Three-index conditions on a few orbitals: triplet RuS, (12e, 9o)

The bond length is set to 2.06 Å. H is the Coulomb Hamiltonian of 12 electrons in the 9 natural orbitals of a ³B₁ CASSCF/def2-TZVP (core potential on Ru) solution, with 10 inner orbitals (6 a₁, 2 b₁, 2 b₂) kept full. This finite model is defined by its integrals in double precision, and its lower bounds say nothing about the continuum.

Orbitals (C2v labels; main atomic weights):
1 (a₂): Ru 4dδ
2 (a₁): σ; S 3p 44%, Ru 5s 30%
3 (a₁): σ; Ru 4d 64%, S 3p 34%
4 (b₁): π; S 3p 76%, Ru 4d 23%
5 (b₂): π; S 3p 55%, Ru 4d 44%
6 (b₁): π*; Ru 4d 77%, S 3p 22%
7 (a₁): Ru 4dδ
8 (b₂): π*; Ru 4d 55%, S 3p 44%
9 (a₁): σ*; Ru 5s 57%, S 3p 16%, non-valence 11%

The determinant Φ with occupations |222221100⟩ and unpaired spins up lies at −491.5727 hartree. E is H's lowest triplet eigenvalue, in millihartree (mEh) from there, and −E will be called the correlation energy. On which orbitals must T1 and T2′ be imposed to mend the DQG lower bound?

Energy bounds are rounded outwards (lower ones down, upper ones up). The gaps and percentages that follow come from the printed numbers.

⟨H⟩ is linear in the one- and two-electron density matrices (the moments), so its minimum under conditions that every state obeys is a lower bound, here certified in interval arithmetic. The minimizing moments are called the optimum. With annihilators a, occupations n = a†a and their total N, ⟨B†B⟩ ≥ 0 for any linear combination B of monomials aa (D), a†a† (Q) or a†a (G). For aaa (T1) or a†aa (T2), the three-electron terms cancel in ⟨B†B + BB†⟩ ≥ 0. T2′ is ⟨B†B + CC†⟩ ≥ 0, where C is of type a†aa and B adds single annihilators to it. With S_z = S = 1, the sum rules are ⟨X(N↑ − 7)⟩ = ⟨X(N↓ − 5)⟩ = ⟨XS₊⟩ = 0 for X = 1 or a†a.

Full CI (858 ³B₁ functions) gives a state Ψ with the leading weights |222221100⟩ 0.828, |222201120⟩ 0.056, |222211110⟩ 0.039, |222112110⟩ 0.023, |221211111⟩ 0.014, |221122101⟩ 0.0056 and occupations 1.988, 1.983, 1.961, 1.961, 1.792, 1.039, 1.006, 0.220, 0.050. Another triplet lies only about 4.8 mEh higher, so an optimum may resemble a mixture of states more than Ψ. Ψ proves E ≤ −104.805 and is numerically exact, so a lower bound's gap to that is its own slack. DQG gives E ≥ −124.33 in 1.2 s, a gap of 19.525 mEh, or 19% of the correlation energy.

Restricted to k orbitals, T1 and T2′ are matrices with one row for each operator, or C(2k,3) + 2k C(2k,2) + 2k rows. The DQG optimum, with (uncertified) occupations 1.719, 1.870, 1.917, 1.918, 1.801, 1.035, 1.235, 0.428, 0.077, violates them by over 10⁻⁵ on 5 of the 36 pairs, 41 of the 84 triples and 112 of the 126 quadruples of orbitals. An eigenvalue is the least value of a condition's mean square over B with coefficients of norm 1. Each line below adds the conditions on one of the most violated sets to DQG, or on all sets of a size at once, as separate matrices.
orbitals | rows | lowest eigenvalue | E ≥ | DQG gap closed
{5,9} | 32 | −0.0028 | −124.32 | 0.1%
{3,9} | 32 | −0.0014 | −124.32 | 0.1%
{1,7,8} | 116 | −0.025 | −124.26 | 0.4%
{5,7,8} | 116 | −0.014 | −124.15 | 0.9%
{2,3,9} | 116 | −0.014 | −123.28 | 5.4%
{1,6,7,8} | 288 | −0.034 | −124.06 | 1.4%
{1,5,7,8} | 288 | −0.026 | −123.91 | 2.2%
{1,2,7,8} | 288 | −0.026 | −124.25 | 0.4%
{1,4,7,8} | 288 | −0.025 | −124.25 | 0.4%
all pairs | 1152 | – | −124.31 | 0.1%

Now grow the best of those quadruples, 1 [Ru 4dδ], 5 [π], 7 [Ru 4dδ] and 8 [π*], by adding each time the orbital that exposes the lowest eigenvalue. The DQG optimum violates T1 on the set. Take B₁ = a₅↓a₁↓a₁↑ and B₂ = a₈↓a₈↑a₅↓ (braces are anticommutators).
rounded mean of | Ψ | DQG
{B₁†, B₁} = n₁↑n₁↓n₅↓ + (1−n₁↑)(1−n₁↓)(1−n₅↓) = 1 − n₁↑ − n₁↓ − n₅↓ + n₁↑n₁↓ + n₁↑n₅↓ + n₁↓n₅↓ | 0.886 | 0.693
{B₂†, B₂} = n₅↓n₈↑n₈↓ + (1−n₅↓)(1−n₈↑)(1−n₈↓) | 0.005 | −0.001
{B₁†, B₂} = [n₅↓ + (1−n₅↓)]a†₁↑a†₁↓a₈↓a₈↑ = a†₁↑a†₁↓a₈↓a₈↑ | −0.040 | −0.060
The last column's −0.001 for B₂ is already impossible, and the cross term makes it worse. For B = B₁ + 7B₂, ⟨B†B + BB†⟩ = 0.693 − 49×0.001 − 14×0.060 = −0.196, against 0.571 in Ψ.
The DQG optimum violates T2′ on the set. For B = a†₈↑a₇↓a₁↓, {B†, B} = n₁↓n₇↓(1−n₈↑) + (1−n₁↓)(1−n₇↓)n₈↑ = n₈↑ + n₁↓n₇↓ − n₁↓n₈↑ − n₇↓n₈↑ has the mean 0.006 in Ψ, but −0.017 in that optimum. With 288 rows on {1,5,7,8} (1.3 s), E ≥ −123.91: 2.2% of the DQG gap is closed.

Adding orbital 2, 3, 4, 6 or 9 would expose an eigenvalue of −0.016, −0.0050, −0.0064, −0.047 or −0.0064, so 6 [π*] is next. The previous optimum violates T1 on the enlarged set. For B = a₇↓a₆↓a₁↓, {B†, B} = n₁↓n₆↓n₇↓ + (1−n₁↓)(1−n₆↓)(1−n₇↓) = 1 − n₁↓ − n₆↓ − n₇↓ + n₁↓n₆↓ + n₁↓n₇↓ + n₆↓n₇↓ has the mean 0.004 in Ψ, but −0.011 in that optimum.
The previous optimum violates T2′ on the enlarged set. Take B₁ = a†₁↓a₈↓a₇↓, B₂ = a†₆↑a₈↓a₈↑ and B₃ = a†₆↓a₈↓a₅↓.
rounded mean of | Ψ | optimum
{B₁†, B₁} = (1−n₁↓)n₇↓n₈↓ + n₁↓(1−n₇↓)(1−n₈↓) = n₁↓ − n₁↓n₇↓ − n₁↓n₈↓ + n₇↓n₈↓ | 0.891 | 0.712
{B₂†, B₂} = (1−n₆↑)n₈↑n₈↓ + n₆↑(1−n₈↑)(1−n₈↓) | 0.847 | 0.679
{B₃†, B₃} = n₅↓(1−n₆↓)n₈↓ + (1−n₅↓)n₆↓(1−n₈↓) | 0.014 | 0.012
{B₁†, B₂} = −[n₈↓ + (1−n₈↓)]a†₆↑a†₇↓a₈↑a₁↓ = −a†₆↑a†₇↓a₈↑a₁↓ | −0.002 | −0.013
{B₁†, B₃} = −[n₈↓ + (1−n₈↓)]a†₆↓a†₇↓a₅↓a₁↓ = −a†₆↓a†₇↓a₅↓a₁↓ | −0.023 | −0.091
{B₂†, B₃} = [n₈↓ + (1−n₈↓)]a†₆↓a†₈↑a₆↑a₅↓ = a†₆↓a†₈↑a₆↑a₅↓ | 0.076 | 0.063
For B = B₁ − B₂ + 8B₃, the last column gives ⟨B†B + BB†⟩ = 0.712 + 0.679 + 64×0.012 + 2×0.013 − 16×0.091 − 16×0.063 = −0.279, against 1.054 in Ψ. With 580 rows on {1,5,6,7,8} (1.5 s), E ≥ −122.83: 7.7% of the DQG gap is closed.

Adding orbital 2, 3, 4 or 9 would expose an eigenvalue of −0.043, −0.018, −0.015 or −0.012, so 2 [σ] is next. The previous optimum violates T1 on the enlarged set. Take B₁ = a₅↓a₂↓a₁↓, B₂ = a₈↓a₂↓a₁↓ and B₃ = a₈↓a₇↓a₁↓.
rounded mean of | Ψ | optimum
{B₁†, B₁} = n₁↓n₂↓n₅↓ + (1−n₁↓)(1−n₂↓)(1−n₅↓) = 1 − n₁↓ − n₂↓ − n₅↓ + n₁↓n₂↓ + n₁↓n₅↓ + n₂↓n₅↓ | 0.8795 | 0.6492
{B₂†, B₂} = n₁↓n₂↓n₈↓ + (1−n₁↓)(1−n₂↓)(1−n₈↓) | 0.0827 | 0.0712
{B₃†, B₃} = n₁↓n₇↓n₈↓ + (1−n₁↓)(1−n₇↓)(1−n₈↓) | 0.0022 | 0.0154
{B₁†, B₂} = [n₁↓n₂↓ − (1−n₁↓)(1−n₂↓)]a†₅↓a₈↓ = −(1 − n₁↓ − n₂↓)a†₅↓a₈↓ | 0.1131 | 0.0932
{B₁†, B₃} = [n₁↓ + (1−n₁↓)]a†₂↓a†₅↓a₈↓a₇↓ = a†₂↓a†₅↓a₈↓a₇↓ | −0.0213 | −0.0304
{B₂†, B₃} = [n₁↓n₈↓ − (1−n₁↓)(1−n₈↓)]a†₂↓a₇↓ = −(1 − n₁↓ − n₈↓)a†₂↓a₇↓ | 0.0020 | 0.0323
For B = B₁ − 3B₂ + 5B₃, the last column gives ⟨B†B + BB†⟩ = 0.6492 + 9×0.0712 + 25×0.0154 − 6×0.0932 − 10×0.0304 − 30×0.0323 = −0.1572, against 0.7272 in Ψ.
The previous optimum violates T2′ on the enlarged set. Take B₁ = a†₆↑a₂↓a₁↓ and B₂ = a†₆↑a₇↓a₁↓.
rounded mean of | Ψ | optimum
{B₁†, B₁} = n₁↓n₂↓(1−n₆↑) + (1−n₁↓)(1−n₂↓)n₆↑ = n₆↑ + n₁↓n₂↓ − n₁↓n₆↑ − n₂↓n₆↑ | 0.009 | 0.050
{B₂†, B₂} = n₁↓(1−n₆↑)n₇↓ + (1−n₁↓)n₆↑(1−n₇↓) | 0.005 | 0.043
{B₁†, B₂} = [n₁↓(1−n₆↑) − (1−n₁↓)n₆↑]a†₂↓a₇↓ = (n₁↓ − n₆↑)a†₂↓a₇↓ | 0.001 | 0.057
In the last column the cross term's size exceeds the Cauchy–Schwarz limit √(0.050×0.043) = 0.046. For B = B₁ − B₂, ⟨B†B + BB†⟩ = 0.050 + 0.043 − 2×0.057 = −0.021, against 0.012 in Ψ. With 1,024 rows on {1,2,5,6,7,8} (2.0 s), E ≥ −121.60: 14% of the DQG gap is closed.

Adding orbital 3, 4 or 9 would expose an eigenvalue of −0.025, −0.025 or −0.014, so 4 [π] is next. With 1,652 rows on {1,2,4,5,6,7,8} (3.5 s), E ≥ −119.61: 24% of the DQG gap is closed.

Adding orbital 3 or 9 would expose an eigenvalue of −0.028 or −0.021, so 3 [σ] is next. With 2,496 rows on {1,2,3,4,5,6,7,8} (7.5 s), E ≥ −116.23: 41% of the DQG gap is closed.

Orbital 9 [σ*] comes last. With 3,588 rows on {1,2,3,4,5,6,7,8,9} (19 s), E ≥ −106.499: 91% of the DQG gap is closed, and 1.694 mEh (1.6% of the correlation energy) is left.